Linear HHeH³⁺ along a magnetic field of 2.4e10 T

Nuclei of charges 1, 2 and 1 are fixed on the z axis at −0.07, 0 and 0.07, at distances r₁, r₂ and r₃ from the electron. In atomic units the nonrelativistic electron has H = ½(p + A)² − 50000 − 1/r₁ − 2/r₂ − 1/r₃, with A = 50000(−y, x, 0), so B = 100000, and the lowest Landau level is at 0. In the 3D continuum, enclose E, the second level with L_z = −1.

Bounds, including those on constants and percentages, are rounded outwards (lower ones down, upper ones up), as are the least and greatest depths. Gaps and percentages come from the printed numbers.

The Landau level n costs 100000n. Let Vₙ(z) be the attraction's element between levels 0 and n. A unit charge at the origin has V₀ = √50000·[(1 − 2ζ²)g + 2ζ]/2, with ζ = √50000·|z| and g = √π exp(ζ²) erfc ζ. That peaks at ½√(50000π) ≤ 199, where (Vₙ/V₀)² = 1/8, 3/64 and 25/1024 for n = 1, 2, 3, and falls as 1/|z| − 0.00002/|z|³. On n ≥ 1, a computed matrix norm gives 1/r ≤ 0.73n√B, so the attraction uses at most 4·0.73/√100000 ≤ 0.0093 of those levels' cost. Completing the square on them puts E between the second levels of the 1D wells V₀ (of all the nuclei) and
  W = V₀ + Y/0.9907,  Y = Σ Vₙχₙ over all n ≥ 1.
Freezing z gives χₙ = Vₙ/(100000n), and Schur's test allows the smoothed χₙ = (100000n + ½p_z²)⁻¹Vₙ. The table's Y is summed from unrounded Vₙ.
z | axial attraction | V₀ | V₁ | V₂ | frozen Y | smoothed Y
0 | ∞ | 425 | 140 | 86 | 0.26 | 0.19
0.035 | 95.2 | 93.9 | 0.934 | 0.025 | 8.7e-6 | 9.2e-6
0.07 | ∞ | 234 | 70.1 | 43 | 0.066 | 0.048
0.0715 | 702 | 219 | 57.4 | 31 | 0.040 | 0.034
0.073 | 368 | 195 | 40.2 | 18 | 0.018 | 0.018
0.076 | 200 | 153 | 18.7 | 5.8 | 0.0037 | 0.0045
0.082 | 114 | 105 | 5.14 | 0.78 | 2.7e-4 | 3.4e-4
0.1 | 59.2 | 58.5 | 0.507 | 0.018 | 2.6e-6 | 2.7e-6
0.19 | 22.7 | 22.7 | 0.0131 | 2.5e-5 | 1.7e-9 | 1.7e-9

The nodes of u″ = −q²u, q² = 2(depth + ε), count the levels below ε. Take ε = −51.8 with the frozen W's greatest depth in each step, and ε = −6.3 with V₀'s least. Start from u(0) = 0, by symmetry, and carry q and u′/u unrounded.
z | greatest | q | final u′/u | least | q | final u′/u
0 to 0.05 | 426 | 27.4 | 5.63 | 90.8 | 13.0 | 17.1
0.05 to 0.063 | 149 | 13.9 | 2.86 | 95.6 | 13.4 | 12.0
0.063 to 0.071 | 234 | 19.1 | −0.0738 | 148 | 16.8 | 8.90
0.071 to 0.077 | 227 | 18.7 | −2.19 | 142 | 16.5 | 6.90
0.077 to 0.087 | 143 | 13.5 | −4.11 | 84.4 | 12.5 | 4.99
0.087 to 0.1 | 84.6 | 8.10 | −5.25 | 58.4 | 10.2 | 3.40
0.1 to 0.13 | 58.6 | 3.69 | −6.72 | 36.9 | 7.82 | 1.39
0.13 to 0.17 | 37.1 | 5.42i | −7.57 | 25.8 | 6.24 | −0.196
0.17 to 0.23 | 26 | 7.18i | −8.13 | 18.2 | 4.88 | −1.69
0.23 to 0.34 | 18.4 | 8.17i | −7.90 | 11.9 | 3.35 | −3.70
Beyond 0.34 the depths 12.1 and 0 add a node if u′/u < −8.91 and −3.55. With 0 and 1 nodes in z > 0, −51.8 ≤ E ≤ −6.3.

With fine steps, and χ₁ to χ_N smoothed and used in the trial f(z)(|0⟩ + Σχₙ|n⟩):
N | lower | upper | gap/binding | seconds
0 | −14.2029 | −14.1999 | 0.021% | 0.8
1 | −14.2028 | −14.2005 | 0.016% | 0.8
3 | −14.2028 | −14.2006 | 0.015% | 0.8
10 | −14.2028 | −14.2006 | 0.015% | 0.8
Relative gaps use the electron's binding energy at the best upper bound, 14.2006, or about 386 eV. The adiabatic approximation, which keeps V₀ alone, has its level between −14.2021 and −14.1999. So the fine steps account for a gap of at most 0.016%, and that approximation misses at most 0.021% of the binding.

The adiabatic state has ⟨V₀⟩ ≈ 36.1 and √⟨z²⟩ ≈ 0.275 (uncertified), and rms distance from the axis √(4/100000) ≈ 0.00632.

At spacing R the nuclei repel with (9/2)/R:
R | E from | to | total from | to
0.0175 | −8.245 | −8.243 | 248.897 | 248.900
0.035 | −9.268 | −9.265 | 119.303 | 119.307
0.0525 | −11.277 | −11.274 | 74.437 | 74.441
0.07 | −14.203 | −14.200 | 50.082 | 50.086
0.105 | −20.357 | −20.354 | 22.500 | 22.504
0.14 | −24.396 | −24.392 | 7.746 | 7.751
0.28 | −27.070 | −27.067 | −10.999 | −10.995
These points don't bracket a minimum. A lone He⁺ with L_z = −1 has its lowest level between −55.260 and −55.254, below every total here.